12 repelling beads joined by 11 springs into a tree

Classical beads a to l move in a plane. Each of the springs ab, bc, cd, ck, cl, de, dg, dh, di, dj, ef has the energy r²/2, and each of the 66 pairs of beads adds −ln r, r being their distance. Springs can cross. Enclose the lowest energy E₀.

Bounds are rounded outwards (lower ones down, upper ones up), the best c down, and energies in other dimensions up. Unless stated otherwise, gaps come from the printed bounds.

For any w > 0, −ln r ≥ m(w) − wr²/2 with m = (1 + ln w)/2, and equality at w = 1/r². Giving each pair a weight w leaves Σ m(w) plus a quadratic form in the positions, with the matrix Ω = L − L(w), where L is the springs' graph Laplacian and L(w) that of the weights. So Ω ⪰ 0 proves E₀ ≥ Σ m(w).

Equal weights. The degrees are 1, 2, 4, 6, 2, 1, 1, 1, 1, 1, 1, 1, and det(λ − L) = λ(λ − 1)⁴(λ⁷ − 18λ⁶ + 119λ⁵ − 366λ⁴ + 547λ³ − 378λ² + 115λ − 12). Its lowest nonzero root, 0.21779, must cover the eigenvalue 12w of L(w), so w = 0.01814 (rounded down) and E₀ ≥ −99.32.

Paths. There are 11, 23, 23, 8, 1 pairs at graph distances D = 1, 2, 3, 4, 5. Try w = c/D². By Cauchy–Schwarz a pair's r² is at most D times the sum of r² along a shortest path, so it loads each spring there by c/D, shared equally among such paths. The loads, divided by c, are
cd: 1 + 8/2 + 17/3 + 8/4 + 1/5 = 12.8667
de: 1 + 6/2 + 8/3 + 4/4 + 1/5 = 7.8667
bc: 1 + 4/2 + 8/3 + 6/4 + 1/5 = 7.3667
dg dh di dj: 1 + 5/2 + 4/3 + 1/4 = 5.0833
ck cl: 1 + 3/2 + 6/3 + 1/4 = 4.75
ef: 1 + 1/2 + 5/3 + 3/4 + 1/5 = 4.1167
ab: 1 + 1/2 + 3/3 + 5/4 + 1/5 = 3.95
Loads up to 1 keep Ω ⪰ 0, so c ≈ 0.07772. The unrounded c gives m ≈ −0.7773, −1.4705, −1.8759, −2.1636, −2.3868 and E₀ ≥ −105.22. Testing Ω directly allows c = 0.1416, for −85.42.

Free weights. E is convex in the Gram matrix of the beads, so its minimum in 11 dimensions is easy to find, and its unrounded distances give the best w, here rounded down.
pairs | D | r | w | m | r in 2D
ab | 1 | 1.826 | 0.299 | −0.1037 | 1.84
bc | 1 | 2.975 | 0.113 | −0.5902 | 3.05
cd | 1 | 4.541 | 0.0484 | −1.0141 | 4.64
ck cl | 1 | 1.666 | 0.36 | −0.0108 | 1.59
de | 1 | 3.171 | 0.0994 | −0.6543 | 3.32
dg dh di dj | 1 | 1.872 | 0.285 | −0.1276 | 1.66–1.81
ef | 1 | 1.890 | 0.279 | −0.1383 | 1.91
ac | 2 | 4.800 | 0.0434 | −1.0686 | 4.88
bd | 2 | 7.402 | 0.0182 | −1.5032 | 7.69
bk bl | 2 | 2.861 | 0.122 | −0.5519 | 2.66
ce | 2 | 7.511 | 0.0177 | −1.5171 | 7.96
cg ch ci cj | 2 | 5.333 | 0.0351 | −1.1748 | 4.44–5.98
df | 2 | 5.061 | 0.039 | −1.1221 | 5.23
dk dl | 2 | 5.589 | 0.032 | −1.2210 | 5.59
eg eh ei ej | 2 | 3.471 | 0.083 | −0.7445 | 2.54–4.13
gh gi gj hi hj ij | 2 | 2.877 | 0.12 | −0.5601 | 1.69–3.40
kl | 2 | 2.527 | 0.156 | −0.4289 | 2.78
ad | 3 | 9.204 | 0.0118 | −1.7198 | 9.52
ak al | 3 | 4.489 | 0.0496 | −1.0019 | 4.33
be | 3 | 10.456 | 0.00914 | −1.8475 | 11.00
bg bh bi bj | 3 | 8.025 | 0.0155 | −1.5835 | 7.36–8.98
cf | 3 | 9.354 | 0.0114 | −1.7371 | 9.87
ek el | 3 | 8.369 | 0.0142 | −1.6273 | 8.85
fg fh fi fj | 3 | 5.162 | 0.0375 | −1.1417 | 4.27–5.94
gk gl hk hl ik il jk jl | 3 | 6.359 | 0.0247 | −1.3505 | 4.93–7.16
ae | 4 | 12.277 | 0.00663 | −2.0081 | 12.84
ag ah ai aj | 4 | 9.771 | 0.0104 | −1.7830 | 9.17–10.79
bf | 4 | 12.314 | 0.00659 | −2.0111 | 12.92
fk fl | 4 | 10.150 | 0.0097 | −1.8178 | 10.74
af | 5 | 14.137 | 0.005 | −2.1492 | 14.75
Ω has the diagonal 0.493, 1.248, 2.906, 4.579, 1.228, 0.49, 0.124, 0.124, 0.124, 0.124, 0.158, 0.158, and exact elimination finds only the positive pivots 0.493, 0.252, 0.199, 1.05, 0.880, 0.0008, 0.003, 0.003, 0.002, 0.0007, 0.0009. So E₀ ≥ −72.46. Weights of 14 digits (0.01 s) give −72.39, and with the best of 150 descents in 2D,
−72.39 ≤ E₀ ≤ −71.15.

Relative to the spring energy, which the virial theorem fixes at 33, the gap is 85% with equal weights, 103% with paths, 43% with the best c and 3.8% with free weights. The relaxed optimum spans 6 dimensions (numerically), with Σx² = 207, 7.69, 4.14, 4.14, 4.14, 3.19 along its principal axes. The trial has Σx² = 228, 12.6. Of the gap, from unrounded values, 0.2% is the quadratic form Ω, and the tangents lose 99.8%, led by the rows of gh (39.1%), eg (18.6%) and gk (13.2%). The best energies found in 1D (−66.28) and in 3D (−72.16) obey the same bound.